Three qubits on a triangle with antisymmetric exchange, and one mode with bond coupling

With Pauli matrices X, Y, Z and an untruncated oscillator a, in units of a's quantum,
H = 0.5(Z₁ + Z₂ + Z₃) − 0.25(X₁Z₂ − Z₁X₂ − X₁Z₃ + Z₁X₃ + X₂Z₃ − Z₂X₃) + a†a + 0.3(X₁Z₂ − Z₁X₂ − X₂Z₃ + Z₂X₃)(a + a†).
Bound the ground energy E from below, by sums of squares and by constraints on the ground state's moments.

Bounds are rounded outwards (lower ones down, upper ones up). Gaps and percentages come from the printed numbers, unless stated otherwise.

H is real. A Ritz state with up to 10 quanta gives E ≤ −1.88617419, which is S ≈ 0.386 below the uncoupled level at −1.500. Dropping the square A†A with A = 0.3(X₁Z₂ − Z₁X₂ − X₂Z₃ + Z₂X₃) + a leaves −0.36 + 0.5(Z₁ + Z₂ + Z₃) − 0.25(X₁Z₂ − Z₁X₂ − X₁Z₃ + Z₁X₃ + X₂Z₃ − Z₂X₃) + 0.18(Y₁Y₂ − X₁X₃ − Z₁Z₃ + Y₂Y₃), so E ≥ −2.0805, a gap of 0.50 S.

Any other squares A†A may be dropped too, if what remains acts on the qubits alone. Letting A combine a, a† and qubit operators of the same symmetry gives −1.9166, closing 84% of that gap. Further terms in A, the best pair first, with the runners-up in brackets:
Z₁Z₂a and Z₁Z₂a†: −1.8931, 96% closed (in their place, the pair with Z₂Z₃a would reach about −1.8931 and that with Z₁Z₂Z₃a −1.8936).
iX₂Y₃a and iX₂Y₃a†: −1.8919, 97% closed (in their place, the pair with Z₁Y₂Y₃a would reach about −1.8919 and that with X₁X₃a −1.8924).
Y₁Z₂Y₃a and Y₁Z₂Y₃a†: −1.8896, 98% closed (in their place, the pair with X₁X₂a would reach about −1.8897 and that with X₁X₂Z₃a −1.8907).
iX₁Z₂Y₃a and iX₁Z₂Y₃a†: −1.8884, 99% closed (in their place, the pair with iY₁X₂a would reach about −1.8884 and that with iX₁Y₂Z₃a −1.8892).
iX₁Y₂Z₃a and iX₁Y₂Z₃a†: −1.8875, 99% closed (in their place, the pair with iY₁X₃a would reach about −1.8875 and that with Z₁Z₃a −1.8877).

Allowing every A that is linear in the oscillator is the same as minimizing ⟨H⟩ over moments of degree 2 with all ⟨A†A⟩ ≥ 0, and gives −1.8861802. An eigenstate also has ⟨[H, O]⟩ = 0, which that optimum violates. Of the most violated cases, these four gain most, with shares from unrounded bounds:
[H, X₁Z₂X₃a²] = −0.6(X₁a + X₃a) + 0.6(X₁Y₂Y₃a + Y₁Y₂X₃a) − 0.5i(Y₁Z₂a² − Z₂Y₃a²) − 2X₁Z₂X₃a² + i(X₁Z₂Y₃a² + Y₁Z₂X₃a²) has the mean 7.7e-4. Imposed alone, it closes 1.1% of what is left.
[H, X₂a] = 0.3(Z₁ + Z₃) + 0.3i(X₁Y₂ + Y₂X₃) − X₂a + iY₂a − 0.5i(X₁Y₂a − Y₂X₃a) + 0.6i(X₁Y₂a² + X₁Y₂a†a + Y₂X₃a² + Y₂X₃a†a) has the mean −3.6e-4. Imposed alone, it closes 1.0% of what is left.
[H, Z₁X₃a] = −0.3(Z₁Z₂ − X₂X₃) − 0.3i(Y₁Z₂X₃ + Z₁X₂Y₃) − Z₁X₃a + iZ₁Y₃a + 0.5i(Y₁Z₂X₃a − Z₁X₂Y₃a) − 0.6i(Y₁Z₂X₃a² + Y₁Z₂X₃a†a + Z₁X₂Y₃a² + Z₁X₂Y₃a†a) has the mean −3.7e-4. Imposed alone, it closes under 1% of what is left.
[H, X₁Z₃a] = 0.3(X₁X₂ − Z₂Z₃) − 0.3i(X₁Z₂Y₃ + Y₁X₂Z₃) − X₁Z₃a + iY₁Z₃a − 0.5i(X₁Z₂Y₃a − Y₁X₂Z₃a) − 0.6i(X₁Z₂Y₃a² + X₁Z₂Y₃a†a + Y₁X₂Z₃a² + Y₁X₂Z₃a†a) has the mean −3.7e-4. Imposed alone, it closes under 1% of what is left.
A ground state has ⟨O†[H, O]⟩ ≥ 0 as well, since O cannot lower its energy. One case limits the fourth moment:
O = a²: ⟨0.6(X₁Z₂a†²a − Z₁X₂a†²a − X₂Z₃a†²a + Z₂X₃a†²a) + 2a†²a²⟩ ≤ 0.

In the table O runs over the products whose commutator fits the degree, and ⟨Oᵢ†[H, Oⱼ]⟩ is a positive matrix. A row keeps the bound from a subset of its constraints if that came out higher.
constraints | moments | lower bound | gap/S | time
degree 2: squares | 199 | −1.8861802 | 1.6e-5 | 60 ms
and [H, O] | 199 | −1.8861769 | 7.0e-6 | 90 ms
and O†[H, O] | 199 | −1.8861769* | 7.0e-6 | 0.6 s
degree 4: squares alone | 491 | −1.8861802 | 1.6e-5 | 0.3 s
and O†[H, O] for O = a² | 491 | −1.88617512 | 2.4e-6 | 0.3 s
and [H, O] | 491 | −1.88617455 | 9.3e-7 | 0.5 s
and O†[H, O] | 491 | −1.88617455* | 9.3e-7 | 10 s
*Proved, but the solver was too inaccurate to tell whether these constraints give more.
Squares of degree 4 alone gain nothing, as their quartic terms cannot cancel. The solver's residuals are bounded with the ground state's ‖aᵏψ‖ ≤ 1.2ᵏ, which follows from taking those powers for O. Maximizing ⟨H⟩ under the last row's constraints gives E ≤ −1.886159 with no trial state.

With ⟨H⟩ held below the Ritz bound, the sixth row encloses these moments of the equal mixture of ground states:
moment | first row's optimum (uncertified) | proved
⟨Z₁⟩ | −0.902 | [−0.9017, −0.9016]
⟨Z₂⟩ | −0.683 | [−0.6826, −0.6825]
⟨Z₃⟩ | −0.902 | [−0.9017, −0.9016]
⟨X₁Z₂⟩ | 0.060 | [0.0595, 0.0597]
⟨Z₁X₂⟩ | −0.060 | [−0.0597, −0.0595]
⟨X₁Z₃⟩ | −0.060 | [−0.0597, −0.0595]
⟨Z₁X₃⟩ | 0.060 | [0.0595, 0.0597]
⟨X₂Z₃⟩ | 0.060 | [0.0595, 0.0597]
⟨Z₂X₃⟩ | −0.060 | [−0.0597, −0.0595]